Temple and Lehmann bounds for the attractive Hellmann potential in the s wave

In the continuum in three dimensions, H = −½∇² + V(r) in atomic units, with V(r) = −(1 + 0.5e^(−0.2r))/r. Bound the lowest level E with ℓ = 0, using N-term polynomials in r times r e^(−1.5r) or in r² times r e^(−0.6r²) as reduced radial functions. Errors are relative to the binding energy.

Bounds are rounded outwards (lower ones down, upper ones up), and Temple's parameter ρ is rounded down. Errors and the gap come from the printed numbers; errors marked "under" are worst cases, rounded up.

Temple's bound, E ≥ ⟨H⟩ − σ²/(ρ − ⟨H⟩) with σ² = ⟨H²⟩ − ⟨H⟩², follows from (H − E)(H − ρ) ≥ 0. It needs a ρ above ⟨H⟩ and no higher than the rest of this sector's spectrum. Interval arithmetic shows V ≥ −1.5/r. That Coulomb potential, a constant plus ½[−b/r] with b = 3, adds ½[−b²/(2n + 2)²] to that constant for n nodes. It therefore has its second level at ½[−(3/4)²] ≈ −0.2813, so take ρ = −0.29. For reference, node counting gives −1.03420009 < E < −1.03420008. The tables give the N-term Ritz upper bound, that state's variance and Temple bound, and Lehmann's lower bound. Brackets give errors from the middle of the node count's interval.

For u = r e^(−1.5r), Hu/u = 0.5/r − 1.125 − 0.5e^(−0.2r)/r. ⟨1/r⟩ = 3/2 = 1.5 and ⟨e^(−0.2r)/r⟩ = 675/512 ≈ 1.31835938, so ⟨H⟩ ≈ −1.03417969. The square is 0.25/r² − 1.125/r + 1.265625 − 0.5e^(−0.2r)/r² + 1.125e^(−0.2r)/r + 0.25e^(−0.4r)/r², so ⟨H²⟩ ≈ 1.12500000 − 1.68750000 + 1.26562500 − 2.10937500 + 1.48315430 + 0.99264706 ≈ 1.06955136 and σ² ≈ 0.00002373. Temple subtracts 0.00002373/0.7442 ≈ 0.00003189.
With u normalized and ru added, the matrices of 1, H and H² are S ≈ [[1, 1], [1, 1.33333]], H ≈ [[−1.03418, −1.03699], [−1.03699, −0.886238]] and G ≈ [[1.06955, 1.07098], [1.07098, 2.64868]]. From the unrounded entries, Ritz's equation is λ² + 0.573509216λ − 0.476439692 ≈ 0. Lehmann's bound, the best Temple bound in the span, is the root below ρ of det(G − ρH − λ(H − ρS)), here λ² − 5.44299892λ − 6.69877786 ≈ 0.
N | Ritz | its σ² | its Temple bound | Lehmann
1 | −1.0341796 (0.0020%) | 0.0000237 | −1.034212 (0.0012%) | −1.034212 (0.0012%)
2 | −1.0341955 (0.00044%) | 0.0000458 | −1.034258 (0.0056%) | −1.0342079 (0.00076%)
3 | −1.034200073 (under 2×10⁻⁶%) | 1.62×10⁻⁷ | −1.03420030 (0.000021%) | −1.034200105 (under 3×10⁻⁶%)
At N = 3, the Ritz state's innermost 1% of probability carries 80% of σ², and its outermost 1% carries 3%. The node count's ρ = −0.212 would take Lehmann's bound to −1.034200096 (under 2×10⁻⁶%).

For u = r e^(−0.6r²), Hu/u = −1/r + 1.8 − 0.72r² − 0.5e^(−0.2r)/r. ⟨1/r⟩ = 0.4√30/√π ≈ 1.236077, ⟨r²⟩ = 5/4 = 1.25 and ⟨e^(−0.2r)/r⟩ ≈ 1.055120, so ⟨H⟩ ≈ −0.863637. The square is 1/r² − 3.6/r + 3.24 + 1.44r − 2.592r² + 0.5184r⁴ + e^(−0.2r)/r² − 1.8e^(−0.2r)/r + 0.72r e^(−0.2r) + 0.25e^(−0.4r)/r², so ⟨H²⟩ ≈ 2.4000 − 4.4499 + 3.2400 + 1.4833 − 3.2400 + 1.3500 + 2.1715 − 1.8992 + 0.5841 + 0.4939 ≈ 2.1337 and σ² ≈ 1.3878. Temple subtracts 1.3878/0.57364 ≈ 2.419.
Adding r²u gives S ≈ [[1, 1.25], [1.25, 2.60417]], H ≈ [[−0.863637, −1.06066], [−1.06066, −0.634292]] and G ≈ [[2.13369, 1.48771], [1.48771, 3.10887]]. From the unrounded entries, Ritz's equation is λ² + 0.222425λ − 0.554117 ≈ 0. Lehmann's is λ² + 0.355062λ − 7.39172 ≈ 0.
N | Ritz | its σ² | its Temple bound | Lehmann
1 | −0.863 (17%) | 1.39 | −3.29 (218%) | −3.29 (218%)
2 | −0.863 (17%) | 1.416 | −3.34 (223%) | −2.91 (181%)
3 | −0.954 (7.8%) | 1.373 | −3.03 (193%) | −2.26 (119%)
4 | −0.960 (7.2%) | 1.443 | −3.12 (202%) | −2.17 (110%)
6 | −0.988 (4.5%) | 1.46 | −3.08 (198%) | −1.92 (86%)
8 | −1.001 (3.2%) | 1.44 | −3.03 (193%) | −1.78 (72%)
At N = 8 (1.9 s), the Ritz state's innermost 1% of probability carries 81% of σ², and its outermost 1% carries 1%.

With ρ = −0.29, the tables give at best −1.034200105 ≤ E ≤ −1.034200073, a gap of 3.1×10⁻⁶%.